Random pinning in a harmonic hyperkagome lattice: the zero-point energy

Atoms of mass 1 on the infinite hyperkagome lattice (corner-sharing triangles in three dimensions) have one displacement x each. A site has 4 neighbours. A bond costs ½K(x_i − x_j)², with K = 1, and each site has a tether 2x². Independently, with probability 2/3, each tether has its stiffness multiplied by 16.
Bound the quantum ground-state energy per atom, e, with ħ = 1.

Bounds and ranges, including those in percent, are rounded outwards (lower ends down, upper ends up). Gaps and other percentages come from the printed bounds.

Let ξ = 1 or 16 be the factor on a tether's stiffness, so that ξ_k = ⟨ξᵏ⟩ = 11, 171, 2731, 43691. With D the force-constant matrix in mass-weighted coordinates, e = ½ tr √D per atom. This is 1.401984 to 1.401985 if every ξ = 1, and 4.122656 to 4.122657 if every ξ = 16. It is jointly concave in the ξ's and, as a trace norm, jointly convex in their square roots. By Jensen's inequality, the uniform crystal with ξ = 11 gives e ≤ 3.464, and that with ξ = 9 = ⟨√ξ⟩² gives e ≥ 3.161. Raising one ξ lowers D^(−1/2), and with it the slope of e in any other, so e is also concave in the probability. Two pure domains thus give e ≥ 1/3 × 1.401984 + 2/3 × 4.122656 ≥ 3.215.

At most μ₀ = 1 mode per atom can have ω > 0. The moments μ_k = tr Dᵏ per atom are sums over closed walks on the atoms. Staying has the weight (4 + 4ξ)/m, and stepping along a bond −K/m. Using one tether j times brings a factor ξ_j:
μ₁ = 4 + 4ξ₁ = 48
μ₂ = 20 + 32ξ₁ + 16ξ₂ = 3108
μ₃ = 108 + 240ξ₁ + 192ξ₂ + 64ξ₃ = 210364
μ₄ = 604 + 1728ξ₁ + 1792ξ₂ + 128ξ₁² + 1024ξ₃ + 256ξ₄ = 14322972

Now 2e sums ω over the modes, and μ_k sums ω²ᵏ. By Hölder's inequality, e ≤ ½√(μ₀μ₁) ≤ 3.4642 and e ≥ ½√(μ₁³/μ₂) ≥ 2.9825. Polynomials that are nonnegative for ω ≥ 0 and have no odd power beyond ω, summed over the modes, do better:
(ω − 3)²(ω − 8)²(ω² + 22ω + 145) = ω⁶ − 170ω⁴ + 13465ω² − 63888ω + 83520 ≥ 0, so 127776e ≤ 83520μ₀ + 13465μ₁ − 170μ₂ + μ₃, or e ≤ 3.2232.
ω(ω − 3)²(ω − 8)²(145ω³ + 3190ω² + 23929ω + 63888) = 145ω⁸ − 21746ω⁶ + 1037665ω⁴ − 19949760ω² + 36799488ω ≥ 0, so 73598976e ≥ 19949760μ₁ − 1037665μ₂ + 21746μ₃ − 145μ₄, or e ≥ 3.1287.

Such polynomials with n double roots need the moments up to μ_2n, and the best roots are Gauss nodes. The moments are exact, from an expansion in the fluctuations of ξ with the listed number of terms.
n | μ_2n/μ_(2n−1) | terms | e ≥ | e ≤ | gap/upper bound | seconds from n − 1 to n
2 | 68.1 | 22 | 3.2037 | 3.2192 | 0.48% | 0.002
3 | 68.2 | 74 | 3.21571 | 3.21824 | 0.079% | 0.004
4 | 68.3 | 238 | 3.217539 | 3.217779 | 0.0075% | 0.004
5 | 68.4 | 738 | 3.217734 | 3.217773 | 0.0012% | 0.007
6 | 68.4 | 2242 | 3.217764 | 3.217769 | 0.00016% | 0.02
In all, 3.217764 ≤ e ≤ 3.217769.

The random mixture lies 0.062% to 0.063% above two pure domains. At other probabilities, with n = 11:
probability | μ₁ | μ₂ | e ≥ | e ≤ | excess over domains
0.1 | 14 | 524 | 1.674906 | 1.674907 | 0.051% to 0.052%
0.25 | 23 | 1208 | 2.083908 | 2.083909 | 0.084% to 0.085%
0.5 | 38 | 2348 | 2.764608 | 2.764609 | 0.082% to 0.083%
0.75 | 53 | 3488 | 3.444165 | 3.444166 | 0.048% to 0.049%
0.9 | 62 | 4172 | 3.851383 | 3.851384 | 0.020% to 0.021%